Freezing one spin at a time: a lower bound for resorcinol in the Hubbard model

The molecule is C₆H₆O₂, with the SMILES Oc1cccc(O)c1. Its eight heavy atoms, numbered in that order, have one π orbital each, and the eight bonds are 1–2–…–7, 2–8 and 6–8. The Hamiltonian is H = −t Σ hᵢⱼ + Σ εᵢnᵢ + U Σ nᵢ↑nᵢ↓, where hᵢⱼ = Σσ (c†ᵢσ cⱼσ + h.c.) hops along a bond. Here t = 1 and U = 2, so energies are in units of t. The site energy εᵢ is −3 on oxygens 1 and 7, and 0 elsewhere.

We bound E₀, the lowest energy of this finite lattice model with 10 π electrons, from below using only 8×8 matrices.

Bounds are rounded outwards (lower ones down, upper ones up), unless marked “about”. Gaps and percentages come from the printed numbers.

The Hückel levels are −3.406, −3.330, −1.788, −0.916, −0.798, 1.040, 1.128 and 2.070, so 10 free electrons close a shell below a gap of 1.838. Minimizing the one-body part and the interaction separately gives about −16.48. From above, the best determinant found gives −13.597 and a Lanczos vector of spin 0 over 3136 determinants gives E₀ ≤ −13.983, a correlation energy of 0.386.

Every multiplet has a state with five electrons of each spin. Write H = H↑ + H↓, where H↑ has the up spins' one-body terms and half of the interaction. The down electrons don't move in H↑ (a Falicov–Kimball model), so its minimum is found by freezing them on five atoms, raising those by 1, and filling the lowest five levels. H↓ has the same minimum. There are 56 patterns, in 31 symmetry classes, and all were bounded in interval arithmetic in <0.01 s. These are the lowest eight and the highest two. A bond is cut if just one of its ends holds a frozen electron.

frozen on | equivalent patterns | bonds cut | moving electrons there | energy ≥
{2, 3, 4, 5, 6} | 1 | 4 | 2.33 | −7.8231
{2, 3, 4, 6, 8} | 2 | 4 | 2.33 | −7.8173
{2, 3, 5, 6, 8} | 1 | 4 | 2.35 | −7.7866
{2, 3, 4, 5, 8} | 2 | 3 | 2.38 | −7.7580
{1, 2, 4, 5, 6} | 2 | 5 | 2.59 | −7.4827
{1, 2, 3, 4, 6} | 2 | 5 | 2.59 | −7.4814
{1, 2, 4, 6, 8} | 2 | 5 | 2.60 | −7.4721
{1, 2, 3, 5, 6} | 2 | 5 | 2.69 | −7.4019
{1, 3, 4, 7, 8} | 2 | 6 | 3.18 | −6.8831
{1, 3, 4, 5, 7} | 1 | 4 | 3.24 | −6.8615

With {2, 3, 4, 5, 6} frozen, the filled levels are −3.292, −3.249, −1.116, −0.312 and 0.146, and the next is 1.777. Before rounding, the filled levels add up to the table's first energy, so E₀ ≥ 2×(−7.8231) = −15.6462. That closes 33% of the distance from −16.48 to the upper bound and leaves 431% of the correlation energy.

Nothing yet makes the frozen and the moving electrons share one density, as the two spins do at Sᶻ = 0 in any multiplet. Adding Σ wᵢ(nᵢ↑ − nᵢ↓) to H↑ and subtracting it from H↓ leaves H unchanged, and keeps the halves mirror images. A moving electron now pays wᵢ and a frozen one −wᵢ. The table gives mean densities per spin and atom for the pattern above, each rounded on its own, and tuned values of w, with w₁ = 0.

equivalent atoms | frozen | moving | trial state | w
1, 7 | 0 | 0.98 | 0.96 | 0
2, 6 | 1 | 0.40 | 0.49 | −0.41
3, 5 | 1 | 0.53 | 0.53 | −0.36
4 | 1 | 0.45 | 0.51 | −0.38
8 | 0 | 0.72 | 0.53 | −0.33

lowest patterns now | bonds cut | filled levels' sum ≥ | Σw over the pattern | energy ≥
{1, 3, 5, 7, 8} | 8 | −8.1284 | −1.05 | −7.0784
{1, 2, 4, 6, 7} | 6 | −8.2781 | −1.2 | −7.0781
{1, 2, 4, 6, 8} | 5 | −8.6044 | −1.53 | −7.0744
{1, 3, 4, 5, 8} | 5 | −8.5027 | −1.43 | −7.0727
{1, 2, 3, 5, 8} | 4 | −8.5316 | −1.46 | −7.0716
{1, 3, 5, 6, 8} | 6 | −8.5264 | −1.46 | −7.0664

So E₀ ≥ 2×(−7.0784) = −14.1568, and the gap shrinks by 90%, to 45% of the correlation energy. For other electron numbers N the same steps give:

U | N | a lowest pattern at w = 0 | bonds cut | E₀ ≥ | with tuned w | E₀ ≤ (determinant)
2 | 8 | {2, 3, 5, 6} | 6 | −17.041 | −14.640 | −14.139
2 | 12 | {2, 3, 4, 5, 6, 8} | 2 | −10.322 | −9.792 | −9.341